Bounds on the lowest ²E and ⁴A₂ levels of three electrons on charges 3/2, 3/2, 3/2, 3/2 and 1/2 (centred tetrahedron, R = 1.5 bohr)

Three electrons move in the continuum around fixed point charges: X(2), X(3), X(4) and X(5) form a regular tetrahedron, at a distance R from X(1) at its centre, where R = 1.5. In atomic units Ĥ = h₁ + h₂ + h₃ + 1/r₁₂ + 1/r₁₃ + 1/r₂₃, with h = −∇²/2 − (3/2)/r_X(1) − (3/2)/r_X(2) − (3/2)/r_X(3) − (3/2)/r_X(4) − (1/2)/r_X(5). Energies omit the Coulomb energy among the centres, (3/4)/1.5 + 3·(9/4)/1.5 + 3·(3/4)/2.4495 + 3·(9/4)/2.4495 ≈ 8.674. The point group is C3v, with X(1) at (0, 0, 0.23), X(2) at (0.71, 1.22, −0.27) and X(5) at (0, 0, 1.73) and the others placed by symmetry. In each of the sectors ²E (transforming like x) and ⁴A₂ (transforming like y(3x² − y²)), the levels are E₀ ≤ E₁ ≤ …, with each multiplet counted once. Enclose E₀.

Bounds are rounded outwards (lower ones and ρ down, upper ones up). Percentage gaps come from the printed numbers.

The simplest bound unites the centres. With the hydrogen-like g_A = −∇²/2 − 6.5/r_A, h = (3/13)g_X(1) + (3/13)g_X(2) + (3/13)g_X(3) + (3/13)g_X(4) + (1/13)g_X(5), so dropping the repulsion and filling each g's shells gives at least −47.53125 for doublets (1s² 2s) and −31.6875 for quartets (1s 2s 2p). The states of h below −1.08 are counted by the eigenvalues above 1 of its Birman–Schwinger kernel. Expanding that in 1425 Sturmians, with a bound on the rest, shows that eigenvalue number 27 is at most 0.966, so there are only 26: 9×a₁ + 8×e + a₂. Gaussian orbitals |i⟩ approximate those, and 2×e + a₁ more allow for correlation. Bounds on their residuals prove h ≥ Σ eᵢ|i⟩⟨i| − 1.08(1 − P), where P projects on all 31. These are the main ones used below, with their radius about the centre of charge, their mean inverse distance from each kind of centre (which shows where they sit) and their e:

orbital | √⟨r²⟩ | ⟨1/r_X(1)⟩ | ⟨1/r_X(2)⟩ | ⟨1/r_X(5)⟩ | e
1a₁ | 1.04 | 1.53 | 0.72 | 0.58 | −4.491
1e | 1.58 | 0.72 | 0.85 | 0.44 | −3.410
2a₁ | 1.61 | 0.99 | 0.69 | 0.61 | −2.971
2e | 2.0 | 0.60 | 0.58 | 0.44 | −2.164
3e | 2.3 | 0.53 | 0.48 | 0.47 | −1.897

Without repulsion a configuration has its bare energy, the sum of its e. Bazley's projection restores part of the repulsion: by Cauchy–Schwarz, 1/r₁₂ is at least the operator that is (Q r₁₂ Q)⁻¹ on a set Q of orbital pairs and 0 elsewhere. One use of it is to split Ĥ into pairs, as half the sum of hᵢ + hⱼ + 2/rᵢⱼ. Each term is then above −6.844 (³E) as a triplet and −7.412 (¹A₁) as a singlet. That gives (3/4)(−6.844 − 7.412) ≥ −10.692 for doublets, which have on average 3/2 pairs of each kind, and (3/2)(−6.844) ≥ −10.266 for quartets, whose three pairs are all triplets. With the three projected repulsions kept together, a state with an electron outside P is only known to lie above the other two electrons' bound plus that electron's −1.08. That is a ceiling on the bounds, at −8.144 − 1.08 = −9.224 for doublets and −7.361 − 1.08 = −8.441 for quartets. With all pairs in Q, the sectors with the lowest bounds are:

sector | lowest configuration | bare | configurations | E₀ ≥
²E | (1a₁)² 1e | −4.491 − 4.491 − 3.410 = −12.392 | 3310 | −10.428
²A₁ | (1a₁)² 2a₁ | −4.491 − 4.491 − 2.971 = −11.953 | 1770 | −9.970
²A₂ | 1a₁ (1e)² | −4.491 − 3.410 − 3.410 = −11.311 | 1530 | −9.537
⁴A₂ | 1a₁ (1e)² | −4.491 − 3.410 − 3.410 = −11.311 | 760 | −9.796
⁴E | 1a₁ 1e 2a₁ | −4.491 − 3.410 − 2.971 = −10.872 | 1495 | −9.314
⁴A₁ | 1a₁ 1e 2e | −4.491 − 3.410 − 2.164 = −10.065 | 745 | −8.666

The next bare energies in ²E are 1a₁ (1e)² at −11.311, (1a₁)² 2e at −11.146 and (1a₁)² 3e at −10.879. The next bare energies in ⁴A₂ are 1a₁ 1e 2e at −10.065, 1a₁ 1e 3e at −9.798 and (1e)² 2a₁ at −9.791. With Q limited to pairs of the lowest orbitals (35 s in all), the ceiling and the first two levels' bounds are:

orbitals | ²E ceiling | E₀ ≥ | E₁ ≥ | ⁴A₂ ceiling | E₀ ≥ | E₁ ≥
3 | −9.295 | −10.540 | −10.380 | −8.543 | −9.874 | −9.561
4 | −9.276 | −10.521 | −10.361 | −8.471 | −9.868 | −9.556
5 | −9.253 | −10.498 | −10.338 | −8.461 | −9.854 | −9.546
8 | −9.249 | −10.481 | −10.067 | −8.456 | −9.835 | −9.274
13 | −9.243 | −10.457 | −9.636 | −8.447 | −9.813 | −8.650
18 | −9.238 | −10.452 | −9.631 | −8.445 | −9.809 | −8.634
26 | −9.237 | −10.448 | −9.625 | −8.444 | −9.806 | −8.603
28 | −9.231 | −10.437 | −9.618 | −8.442 | −9.799 | −8.597
31 | −9.224 | −10.428 | −9.611 | −8.441 | −9.796 | −8.594

For a normalized ψ of K symmetrized correlated Gaussians, λ = ⟨Ĥ⟩ is an upper bound and r = (Ĥ − λ)ψ is the residual. If λ < ρ ≤ E₁, then (Ĥ − E₀)(Ĥ − ρ) ≥ 0, which gives Temple's E₀ ≥ λ − ‖r‖²/(ρ − λ). Even with half its kinetic energy, h is certified to stay above −5.9. So with T the electrons' kinetic energy and any s > 0, Ĥ + c ≥ (T + s)/2 for c = 17.7 + s/2. Dividing the product by Ĥ + c discounts the residual's short wavelengths, and gives the weighted bound E₀ ≥ λ − μ(ρ + c)/(ρ − λ) for a certified μ ≥ 2⟨r|(T + s)⁻¹|r⟩. Both norms are rounded up far enough to cover the rounding of λ.

²E has ρ = −9.611, s = 5 and c = 20.2:

K | λ | ‖r‖² | μ | Temple's bound | weighted bound | seconds
1 | −9.844 | 5.86 | 0.521 | −35.0 | −33.522 | 0.2
2 | −10.013 | 5.66 | 0.399 | −24.1 | −20.523 | 0.4
4 | −10.224 | 4.81 | 0.178 | −18.08 | −13.299 | 0.8
8 | −10.291 | 3.57 | 0.0796 | −15.55 | −11.531 | 1.9
16 | −10.322 | 2.48 | 0.0390 | −13.82 | −10.903 | 5.7
32 | −10.339 | 1.62 | 0.0136 | −12.57 | −10.537 | 21
64 | −10.3446 | 0.907 | 0.00467 | −11.59 | −10.4121 | 78

In the last row ρ − λ = 0.7336, so the weighted bound subtracts 0.00467·10.589/0.7336 ≤ 0.0675.

⁴A₂ has ρ = −8.594, s = 5 and c = 20.2:

K | λ | ‖r‖² | μ | Temple's bound | weighted bound | seconds
1 | −9.424 | 5.97 | 0.406 | −16.62 | −15.102 | 0.2
2 | −9.606 | 5.02 | 0.195 | −14.57 | −11.843 | 0.5
4 | −9.704 | 3.71 | 0.0804 | −13.05 | −10.545 | 1.1
8 | −9.736 | 2.58 | 0.0309 | −12.00 | −10.051 | 2.8
16 | −9.7512 | 1.55 | 0.00993 | −11.10 | −9.8508 | 6.6
32 | −9.7554 | 0.903 | 0.00320 | −10.533 | −9.7874 | 22
64 | −9.75669 | 0.430 | 0.000716 | −10.127 | −9.76384 | 83

In the last row ρ − λ = 1.16269, so the weighted bound subtracts 0.000716·11.606/1.16269 ≤ 0.00715.

Here are the lower bounds together. In brackets is each one's gap to the best upper bound, relative to the ionization energy (the ion's ground energy, from a separate trial function, less this level's upper bound: −8.095 + 10.344 = 2.249 for ²E) and the mean electron repulsion (1.473 for ⁴A₂).

method | ²E | ⁴A₂
united centres | −47.532 (1654%) | −31.688 (1489%)
bare | −12.392 (91%) | −11.311 (106%)
pairs | −10.692 (15%) | −10.266 (35%)
Bazley, 31 orbitals | −10.428 (3.7%) | −9.796 (2.7%)
Temple | −11.59 (55%) | −10.127 (25%)
weighted | −10.4121 (3.0%) | −9.76384 (0.49%)
E₀ ∈ | [−10.4121, −10.3446] | [−9.76384, −9.75669]

⁴A₂ − ²E is in [0.58076, 0.65541], and the first row whose bound on ⁴A₂ proves that order is "pairs". Adding at least 8.674 for the centres puts ²E above −1.739, at least 1.636 above separated centres with one 1s electron on a charge 3/2, one 1s electron on another charge 3/2 and one 1s electron on another charge 3/2 (−9/8 − 9/8 − 9/8 = −3.375). Adding at least 8.674 for the centres puts ⁴A₂ above −1.090, at least 2.285 above separated centres with one 1s electron on a charge 3/2, one 1s electron on another charge 3/2 and one 1s electron on another charge 3/2. The lowest doublet is ²E, as the same methods give ²A₁ ≥ −9.970 and ²A₂ ≥ −9.537. The lowest quartet is ⁴A₂, as the same methods give ⁴E ≥ −9.314 and ⁴A₁ ≥ −8.666. The last trial functions have these means, which are not bounds (Σ runs over the electrons or their pairs, and equivalent centres are averaged):

state | kinetic energy | r₁₂ | Σ1/rᵢⱼ | Σ1/r_X(1) | Σ1/r_X(2) | Σ1/r_X(5)
²E | 3.757 | 1.99 | 1.840 | 3.229 | 2.296 | 1.536
⁴A₂ | 4.419 | 2.29 | 1.473 | 2.698 | 2.421 | 1.413